⁵⁰Cr in the f7/2–p3/2 shell model with a surface delta force, spin 2

⁵⁰Cr is modelled as four protons and six neutrons outside an inert ⁴⁰Ca core, in the finite basis of the orbits 0f7/2 and 1p3/2 at ε = 0 and 2.1 MeV. They interact only through the surface delta force −4πA δ(Ω₁₂), with all radial integrals set to 1 and A = 0.4 MeV. Bound E, the lowest of the 3,041 levels with spin I = 2.

Bounds are rounded outwards (lower ones down, upper ones up). Gaps come from the printed numbers, and each set of other percentages is rounded to sum to 100%, counting any unlisted rest.

Diagonal elements of the interaction V, in MeV:
f7/2–f7/2, J = 0…7: −1.60, −0.84, −0.38, −0.39, −0.19, −0.38, −0.09, −0.65
f7/2–p3/2, J = 2…5: −0.55, −0.61, −0.05, −1.07 (T = 0) and −0.82, 0, −0.25, 0 (T = 1)
p3/2–p3/2, J = 0…3: −0.80, −0.48, −0.16, −0.48
Between J = 0 pairs in f7/2, p3/2, V ≈ [−1.60, −1.13; −1.13, −0.80].

Average over all determinants of protons (f7/2)⁴, neutrons (f7/2)⁶. Pair counts times means of the unrounded V, isospin 0 then 1, are 13.5·(−0.5333) + 31.5·(−0.2286) for f7/2–f7/2. With Σε = 0, this centroid, taken without regard to spin, is −14.40.

H is the sum over 45 pairs of V + (ε₁ + ε₂)/9, whose lowest eigenvalues, with their (J, T), are at least −2.264 (0, 1), −1.272 (5, 0), −1.240 (3, 0) and −1.183 (2, 1). So E ≥ 45·(−2.264) ≥ −101.88. By Yang's bound one pair state holds at most 10·16/(2·24) = 10/3 pairs, so filling the multiplets gives E ≥ 10·(−2.264) + 35·(−1.272) ≥ −67.16.

Minimizing ⟨H⟩ over two-body density matrices that obey necessary conditions gives a lower bound. Coupled to good angular momentum, the matrix has 30 entries, with ⟨I²⟩ = 6 (which fixes the spin only on average) and ⟨T²⟩ ≥ 2. D, Q and G require ⟨O†O⟩ ≥ 0 for O = aa, a†a† and a†a, and T1 and T2 require ⟨O†O + OO†⟩ ≥ 0 for a†a†a† and a†a†a, in blocks labelled by the rank and isospin of O. Where a row's optimum clearly violates a block not yet imposed, one is named. The last row gives up isospin averaging, to fix exactly Z = 4 valence protons.
conditions | blocks, largest size | E ≥ | gap | violated eigenvalue | time
D | 12, 3 | −64.53 | 694% | G(1, 0): −3.1 | 20 ms
DQ | 24, 3 | −64.53 | 694% | G(1, 0): −3.1 | 30 ms
DG | 28, 4 | −26.88 | 98% | T2(5/2, 1/2): −0.27 | 40 ms
DQG | 40, 4 | −26.88 | 98% | T2(5/2, 1/2): −0.27 | 50 ms
+T1 | 58, 12 | −25.44 | 75% | T2(1/2, 1/2): −0.15 | 0.1 s
+T2 | 79, 34 | −22.89 | 35% | – | 0.3 s
+sharp Z | 86, 68 | −21.88 | 19% | – | 2 s
From above, diagonalization (33,555 states, 3 s) gives −20.71. So −21.88 ≤ E ≤ −20.71 MeV, with the lower bound from the +sharp Z row, whose own certificate isn't printed. Gaps to that upper bound are shares of 6.31 MeV, the trial state's gain below the centroid.

In the trial state, the DQG certificate's squares make up its gap of 6.17 MeV (G 89%, D 11%). Of its 16 G blocks, these matter most. Listed, from unrounded values, are the lowest eigenvalue at the DQ optimum, the MeV lost if the block is dropped, its squares' value in the trial state, and the main transitions in its leading square.
block | eigenvalue | loss | value | transitions
(3, 0) | −3.08 | 1.6 | 0.84 | 41% p3/2→f7/2, 37% f7/2→f7/2, 14% p3/2→p3/2
(5, 0) | −1.94 | 1.3 | 0.40 | 54% p3/2→f7/2, 23% f7/2→p3/2, 23% f7/2→f7/2
(3, 1) | −0.77 | 0.80 | 0.98 | 32% f7/2→f7/2, 30% p3/2→f7/2, 29% p3/2→p3/2
(2, 1) | −0.37 | 0.49 | 0.80 | 53% p3/2→f7/2, 29% f7/2→f7/2, 16% p3/2→p3/2
(1, 1) | −1.40 | 0.33 | 0.59 | 68% f7/2→f7/2, 32% p3/2→p3/2
(5, 1) | −0.37 | 0.32 | 1.31 | 51% p3/2→f7/2, 31% f7/2→f7/2, 18% f7/2→p3/2
(2, 0) | −1.94 | 0.19 | 0.30 | 72% p3/2→f7/2, 19% f7/2→p3/2, 7% f7/2→f7/2
(1, 0) | −3.08 | 0.095 | 0.11 | 64% f7/2→f7/2, 36% p3/2→p3/2

The orbits' occupations (uncertified), and the number of pairs in the fullest J = 0 isotriplet:
optimum | f7/2 | p3/2 | pairs
DQ | 6.92 | 3.08 | 26.57
DQG | 7.85 | 2.15 | 3.78
+T1 | 8.19 | 1.81 | 3.79
+T2 | 8.68 | 1.32 | 2.47
diagonalization | 8.68 | 1.32 | 2.02

With ⟨H⟩ ≤ −20.7 (just above the upper bound) added, the last rung proves that the lowest state has, on average, 7.35 to 9.67 nucleons in f7/2 and 0.33 to 2.65 in p3/2. So f7/2 holds at least 0.33 fewer than the 10 of simple filling.